Bazley against Temple for masses 3/2, 1 and ∞ and charges −1, −1 and 3

In the 3D continuum (ħ = 1), three particles with masses 3/2, 1 and ∞ and charges −1, −1 and 3 have
H = p₁²/3 + p₂²/2 + 1/r₁₂ − 3/r₁₃ − 3/r₂₃.
E is the bottom of the spectrum, with particle 3 fixed.

Final and intermediate bounds are rounded outwards (lower ones down, upper ones up). Gaps come from the printed bounds.

1. Bazley's projection. Without 1/r₁₂ the ground state is exp(−9r₁₃/2 − 3r₂₃), at −27/4 − 9/2 = −45/4, and the next level is 27/8 higher. That alone gives E ≥ −11.25. The bare ground state has ⟨r₁₂⟩ = 3/9 + 3/6 − (3·(9/2)² + 7·(9/2)·3 + 3·3²)/(2·(15/2)³) = 463/750, so by Cauchy–Schwarz 1/r₁₂ is at least 1/(463/750) times its projector. That lifts this one state and leaves the next level where it is.
E ≥ −45/4 + min(1/(463/750), 27/8) ≥ −9.631. It also shows that H's second level is at least −7.875.

2. Unscreened exponents. For ψ = exp(−4.5r₁₃ − 3r₂₃),
Hψ/ψ = −11.25 + 1/r₁₂.
1/r₁₃ has mean and standard deviation 4.5, and 1/r₂₃ has 3, independently. Particle 2's cloud has the potential 1/r − (3 + 1/r)e^(−6r), and ⟨1/r₁₂²⟩ = ∫k dk/((1 + k²/81)(1 + k²/36))².
⟨1/r₁₂⟩ = 4.5·3·(4.5² + 3·4.5·3 + 3²)/7.5³ = 2.232
⟨1/r₁₂²⟩ = 2·13.5²·29.25/11.25² − 8·13.5⁴·ln(4.5/3)/11.25³ ≈ 8.57048, so Var(1/r₁₂) ≈ 3.5887
⟨1/(r₁₂r₁₃)⟩ = 4.5²·3·10.5/7.5² = 11.34, so their covariance is about 1.296
⟨1/(r₁₂r₂₃)⟩ = 3²·4.5·12/7.5² = 8.64, so their covariance is about 1.944
H's mean is −11.25 + 2.232, or −9.018, so E ≤ −9.018. Its variance, about 3.5887, is at most 3.589.
Temple's inequality, mean − variance/(second level − mean), gives E ≥ −9.018 − 3.589/(9.018 − 7.875) ≥ −12.158.

3. Screened exponents. For ψ = exp(−4.3r₁₃ − 2.5r₂₃),
Hψ/ψ = −5573/600 − 2/(15r₁₃) − 0.5/r₂₃ + 1/r₁₂.
1/r₁₃ has mean and standard deviation 4.3, and 1/r₂₃ has 2.5, independently.
⟨1/r₁₂⟩ = 4.3·2.5·(4.3² + 3·4.3·2.5 + 2.5²)/6.8³ ≈ 1.94841
⟨1/r₁₂²⟩ = 2·10.75²·24.74/12.24² − 8·10.75⁴·ln(4.3/2.5)/12.24³ ≈ 6.57015, so Var(1/r₁₂) ≈ 2.7738
⟨1/(r₁₂r₁₃)⟩ = 4.3²·2.5·9.3/6.8² ≈ 9.29698, so their covariance is about 0.91882
⟨1/(r₁₂r₂₃)⟩ = 2.5²·4.3·11.1/6.8² ≈ 6.45139, so their covariance is about 1.5804
H's mean is −5573/600 − (2/15)·4.3 − 0.5·2.5 + 1.94841, between −9.164 and −9.163, so E ≤ −9.163. Its variance, about ((2/15)·4.3)² + (0.5·2.5)² + 2.7738 − (4/15)·0.91882 − 1.5804, is at most 2.840.
Temple's inequality gives E ≥ −9.164 − 2.840/(9.163 − 7.875) ≥ −11.369.

4. Retuned exponents, aimed at Temple's bound. For ψ = exp(−4.4r₁₃ − 2.6r₂₃),
Hψ/ψ = −59/6 − 1/(15r₁₃) − 0.4/r₂₃ + 1/r₁₂.
1/r₁₃ has mean and standard deviation 4.4, and 1/r₂₃ has 2.6, independently.
⟨1/r₁₂⟩ = 4.4·2.6·(4.4² + 3·4.4·2.6 + 2.6²)/7³ ≈ 2.0158414
⟨1/r₁₂²⟩ = 2·11.44²·26.12/12.6² − 8·11.44⁴·ln(4.4/2.6)/12.6³ ≈ 7.0272731, so Var(1/r₁₂) ≈ 2.96366
⟨1/(r₁₂r₁₃)⟩ = 4.4²·2.6·9.6/7² ≈ 9.8617469, so their covariance is about 0.992045
⟨1/(r₁₂r₂₃)⟩ = 2.6²·4.4·11.4/7² ≈ 6.9200327, so their covariance is about 1.67885
H's mean is −59/6 − (1/15)·4.4 − 0.4·2.6 + 2.0158414, between −9.151 and −9.150, so E ≤ −9.150. Its variance, about ((1/15)·4.4)² + (0.4·2.6)² + 2.96366 − (2/15)·0.992045 − 0.8·1.67885, is at most 2.656.
Temple's inequality gives E ≥ −9.151 − 2.656/(9.150 − 7.875) ≥ −11.235.

Result: −9.631 ≤ E ≤ −9.163. Relative to the trial state's total binding, 9.163, the gaps are 22.8% (no repulsion), 5.1% (Bazley), 32.7% (Temple, unscreened exponents), 24.1% (Temple, screened exponents) and 22.6% (Temple, retuned exponents). A large basis gives −9.221 (uncertified), 0.41 above the lower bound and 0.058 below the upper. By Eckart's inequality, the ground state's weight in exp(−4.3r₁₃ − 2.5r₂₃) is at least (9.163 − 7.875)/(9.631 − 7.875) ≥ 0.73.

Second case. Three particles with masses 3/2, 1 and ∞ and charges −1/2, −1 and 3 have
H = p₁²/3 + p₂²/2 + 1/(2r₁₂) − 3/(2r₁₃) − 3/r₂₃.

1. Bazley's projection. Without 1/(2r₁₂) the ground state is exp(−9r₁₃/4 − 3r₂₃), at −27/16 − 9/2 = −99/16, and the next level is 81/64 higher. That alone gives E ≥ −6.1875. The bare ground state has ⟨r₁₂⟩ = 3/(9/2) + 3/6 − (3·(9/4)² + 7·(9/4)·3 + 3·3²)/(2·(21/4)³) ≤ 0.8577, so by Cauchy–Schwarz 1/(2r₁₂) is at least (1/2)/0.8577 times its projector.
E ≥ −99/16 + min((1/2)/0.8577, 81/64) ≥ −5.6046. It also shows that H's second level is at least −4.9219.

2. Unscreened exponents. For ψ = exp(−2.25r₁₃ − 3r₂₃),
Hψ/ψ = −6.1875 + 1/(2r₁₂).
1/r₁₃ has mean and standard deviation 2.25, and 1/r₂₃ has 3, independently. Particle 2's cloud has the potential 1/r − (3 + 1/r)e^(−6r), and ⟨1/r₁₂²⟩ = ∫k dk/((1 + k²/20.25)(1 + k²/36))².
⟨1/r₁₂⟩ = 2.25·3·(2.25² + 3·2.25·3 + 3²)/5.25³ ≈ 1.6005831
⟨1/r₁₂²⟩ = 2·6.75²·14.0625/3.9375² − 8·6.75⁴·ln(3/2.25)/3.9375³ ≈ 4.3901179, so Var(1/r₁₂) ≈ 1.8283
⟨1/(r₁₂r₁₃)⟩ = 2.25²·3·8.25/5.25² ≈ 4.5459184, so their covariance is about 0.94461
⟨1/(r₁₂r₂₃)⟩ = 3²·2.25·7.5/5.25² ≈ 5.5102041, so their covariance is about 0.70845
H's mean is −6.1875 + (1/2)·1.6005831, between −5.3873 and −5.3872, so E ≤ −5.3872. Its variance, about (1/4)·1.8283, is at most 0.4571.
Temple's inequality, mean − variance/(second level − mean), gives E ≥ −5.3873 − 0.4571/(5.3872 − 4.9219) ≥ −6.3697.

3. Screened exponents. For ψ = exp(−1.9r₁₃ − 2.9r₂₃),
Hψ/ψ = −649/120 − 7/(30r₁₃) − 0.1/r₂₃ + 1/(2r₁₂).
1/r₁₃ has mean and standard deviation 1.9, and 1/r₂₃ has 2.9, independently.
⟨1/r₁₂⟩ = 1.9·2.9·(1.9² + 3·1.9·2.9 + 2.9²)/4.8³ ≈ 1.4224401
⟨1/r₁₂²⟩ = 2·5.51²·12.02/4.8² − 8·5.51⁴·ln(2.9/1.9)/4.8³ ≈ 3.4832059, so Var(1/r₁₂) ≈ 1.4599
⟨1/(r₁₂r₁₃)⟩ = 1.9²·2.9·7.7/4.8² ≈ 3.4987543, so their covariance is about 0.79612
⟨1/(r₁₂r₂₃)⟩ = 2.9²·1.9·6.7/4.8² ≈ 4.6466710, so their covariance is about 0.52159
H's mean is −649/120 − (7/30)·1.9 − 0.1·2.9 + (1/2)·1.4224401, between −5.4305 and −5.4304, so E ≤ −5.4304. Its variance, about ((7/30)·1.9)² + (0.1·2.9)² + (1/4)·1.4599 − (7/30)·0.79612 − 0.1·0.52159, is at most 0.4077.
Temple's inequality gives E ≥ −5.4305 − 0.4077/(5.4304 − 4.9219) ≥ −6.2323.

4. Retuned exponents, aimed at Temple's bound. For ψ = exp(−2r₁₃ − 2.96r₂₃),
Hψ/ψ = −10714/1875 − 1/(6r₁₃) − 0.04/r₂₃ + 1/(2r₁₂).
1/r₁₃ has mean and standard deviation 2, and 1/r₂₃ has 2.96, independently.
⟨1/r₁₂⟩ = 2·2.96·(2² + 3·2·2.96 + 2.96²)/4.96³ ≈ 1.480758
⟨1/r₁₂²⟩ = 2·5.92²·12.7616/4.7616² − 8·5.92⁴·ln(2.96/2)/4.7616³ ≈ 3.770205, so Var(1/r₁₂) ≈ 1.5776
⟨1/(r₁₂r₁₃)⟩ = 2²·2.96·7.92/4.96² ≈ 3.811655, so their covariance is about 0.85014
⟨1/(r₁₂r₂₃)⟩ = 2.96²·2·6.96/4.96² ≈ 4.957461, so their covariance is about 0.57442
H's mean is −10714/1875 − (1/6)·2 − 0.04·2.96 + (1/2)·1.480758, between −5.4255 and −5.4254, so E ≤ −5.4254. Its variance, about ((1/6)·2)² + (0.04·2.96)² + (1/4)·1.5776 − (1/6)·0.85014 − 0.04·0.57442, is at most 0.3549.
Temple's inequality gives E ≥ −5.4255 − 0.3549/(5.4254 − 4.9219) ≥ −6.1304.

Result: −5.6046 ≤ E ≤ −5.4304. Relative to the trial state's total binding, 5.4304, the gaps are 13.9% (no repulsion), 3.2% (Bazley), 17.3% (Temple, unscreened exponents), 14.8% (Temple, screened exponents) and 12.9% (Temple, retuned exponents). A large basis gives −5.4463 (uncertified). By Eckart's inequality, the ground state's weight in exp(−1.9r₁₃ − 2.9r₂₃) is at least (5.4304 − 4.9219)/(5.6046 − 4.9219) ≥ 0.74.